Building a superpotential for a Cornell potential with a Gaussian contact term for charmonium, one function at a time

In the continuum in three dimensions, H = −0.625∇² + V(r), in GeV and GeV⁻¹, for two quarks of mass 1.6, with V(r) = −0.5/r + 0.18r − 0.6e^(−r²). Bound the lowest level E with ℓ = 2 and with ℓ = 4 by factorizing H. Errors are relative to the kinetic energy.

Bounds are rounded outwards (lower ones down, upper ones up). Errors come from the printed numbers, unless stated otherwise.

For ℓ = 2 and any φ(r), let A = d/dr − 3/r + φ. On reduced radial functions H = 0.625A†A + L, where L = V + 0.625(φ′ + 6φ/r − φ²), so E ≥ inf L (Barta), as A†A ≥ 0. If the solution of Au = 0 has a finite norm and energy, it gives the upper bound ⟨L⟩. Maximizing inf L is a convex problem. Of 32 candidate terms, each step adds the one that does best and can be rounded and proved in interval arithmetic, with near ties going to the shorter formula. A few of the others, picked by rank, are compared with it, using unrounded and uncertified optima. The tables give each step's bounds, L at a few radii, and the time to round and prove the lower bound. Errors are measured from the middle of the node count's interval.

1. Alone, √(1 + r) leaves an error of 6.9%. Using a constant instead would make it 2.8 times as large, and using 1/(10 + r) instead would make it 4.0 times as large. With φ = 0.37√(1 + r), L = −0.5/r − 0.0855625 + 0.0944375r + 1.3875√(1 + r)/r + 0.115625/√(1 + r) − 0.6e^(−r²) ≥ 0.994, tightest at r ≈ 3.9. Here u = r³ exp(−37(1 + r)^(3/2)/150).
2. Adding r e^(−0.5r) removes 95% of the error. That gain would be 96% as large with r/(4 + r²), 60% with √(10 + r) and under 1% with 1/r. With φ = 0.428√(1 + r) − 0.246r e^(−0.5r), L = −0.5/r − 0.11449 + 0.06551r + 1.605√(1 + r)/r + 0.13375/√(1 + r) + 0.13161r√(1 + r)e^(−0.5r) − 1.07625e^(−0.5r) + 0.076875r e^(−0.5r) − 0.0378225r²e^(−r) − 0.6e^(−r²) ≥ 1.0227, tightest at r ≈ 3.0 and 5.4. Here u = r³ exp(−107(1 + r)^(3/2)/375 − 0.984e^(−0.5r) − 0.492r e^(−0.5r)).
3. Adding r/(4 + r²) removes 42% of the error. That gain would be 97% as large with r e^(−0.25r²), 84% with √r and under 1% with 1/r. With φ = 0.439√(1 + r) − 0.13r e^(−0.5r) − 0.444r/(4 + r²), φ′ = 0.2195/√(1 + r) + 0.065(r − 2)e^(−0.5r) + 0.444(2 + r)(r − 2)/(4 + r²)² and L ≥ 1.02336, tightest at r ≈ 1.5, 2.8 and 5.0.
4. Adding r e^(−0.04r²) removes 63% of the error. That gain would be 98% as large with r e^(−0.2r). With φ = 0.47√(1 + r) + 0.123r e^(−0.5r) − 1.2666r/(4 + r²) − 0.01926r e^(−0.04r²), φ′ = 0.235/√(1 + r) + 0.0615(2 − r)e^(−0.5r) + 1.2666(2 + r)(r − 2)/(4 + r²)² + 0.0007704(2r² − 25)e^(−0.04r²) and L ≥ 1.02394, tightest at r ≈ 1.6, 3.4 and 6.0.

A validated node count gives 1.02428083 < E < 1.02428084, with a kinetic energy near 0.436.
step | lower | error | upper | error | L(1) | L(2.8) | L(3.9) | L(5.3) | L(8) | time
1 | 0.994 | 6.9% | 1.0264 | 0.49% | 1.332 | 1.025 | 0.994 | 1.024 | 1.166 | 10 ms
2 | 1.0227 | 0.36% | 1.024295 | 0.0032% | 1.0875 | 1.0229 | 1.0237 | 1.0229 | 1.0421 | 30 ms
3 | 1.02336 | 0.21% | 1.024293 | 0.0028% | 1.0694 | 1.02338 | 1.02399 | 1.02349 | 1.0453 | 50 ms
4 | 1.02394 | 0.078% | 1.0242861 | 0.0012% | 1.0972 | 1.02416 | 1.02398 | 1.02401 | 1.02683 | 90 ms

Refitting without one term multiplies the final unrounded error by ∞ (√(1 + r)), 1.7 (r e^(−0.5r)), 4.0 (r/(4 + r²)) and 2.8 (r e^(−0.04r²)). At step 4 the dual optimum (uncertified), the lowest-energy distribution that these terms can't rule out, puts probabilities 0.062, 0.617 and 0.321 at r ≈ 1.62, 3.44 and 5.67. Its ⟨r⟩ ≈ 4.04 and ⟨V⟩ ≈ 0.588 compare with the true 4.04 and 0.588.

For ℓ = 4, L = V + 0.625(φ′ + 10φ/r − φ²).

1. Alone, √(2 + r) leaves an error of 6.0%. Using a constant instead would make it 2.2 times as large, and using 1/(20 + r) instead would make it 2.8 times as large. With φ = 0.34√(2 + r), L = −0.5/r − 0.1445 + 0.10775r + 2.125√(2 + r)/r + 0.10625/√(2 + r) − 0.6e^(−r²) ≥ 1.454, tightest at r ≈ 5.5. Here u = r⁵ exp(−17(2 + r)^(3/2)/75).
2. Adding r/(400 + r²) removes 98% of the error. That gain would be 99% as large with r e^(−0.0025r²). With φ = 0.119√(2 + r) + 46.36r/(400 + r²), L = −0.5/r − 0.01770125 + 0.171149375r + 0.74375√(2 + r)/r + 0.0371875/√(2 + r) − 6.89605r√(2 + r)/(400 + r²) + 318.725/(400 + r²) − 1401.231r²/(400 + r²)² − 0.6e^(−r²) ≥ 1.48668, tightest at r ≈ 4.1 and 6.6. Here u = r⁵ (400 + r²)^(−23.18) exp(−119(2 + r)^(3/2)/1500).
3. Adding r e^(−0.0025r²) removes 34% of the error. That gain would be 45% as large with r/√(400 + r²). With φ = 0.124√(2 + r) + 102r/(400 + r²) − 0.14192r e^(−0.0025r²), φ′ = 0.062/√(2 + r) − 102(20 + r)(r − 20)/(400 + r²)² + 0.0007096(r² − 200)e^(−0.0025r²) and L ≥ 1.48696, tightest at r ≈ 4.5 and 7.3.

A validated node count gives 1.48749732 < E < 1.48749733, with a kinetic energy near 0.558.
step | lower | error | upper | error | L(3) | L(4.3) | L(5.6) | L(7.1) | L(9) | time
1 | 1.454 | 6.0% | 1.4912 | 0.66% | 1.643 | 1.485 | 1.454 | 1.488 | 1.585 | 10 ms
2 | 1.48668 | 0.15% | 1.487511 | 0.0025% | 1.49078 | 1.48674 | 1.48700 | 1.48689 | 1.49649 | 30 ms
3 | 1.48696 | 0.096% | 1.4875003 | 0.00053% | 1.49392 | 1.48701 | 1.48725 | 1.48699 | 1.48884 | 50 ms

At step 3 the dual optimum (uncertified), the lowest-energy distribution that these terms can't rule out, puts probabilities 0.58 and 0.42 at r ≈ 4.5 and 7.3. Its ⟨r⟩ ≈ 5.68 and ⟨V⟩ ≈ 0.928 compare with the true 5.68 and 0.929.

These factorizations alone put the excitation energy between 0.46267 and 0.46357.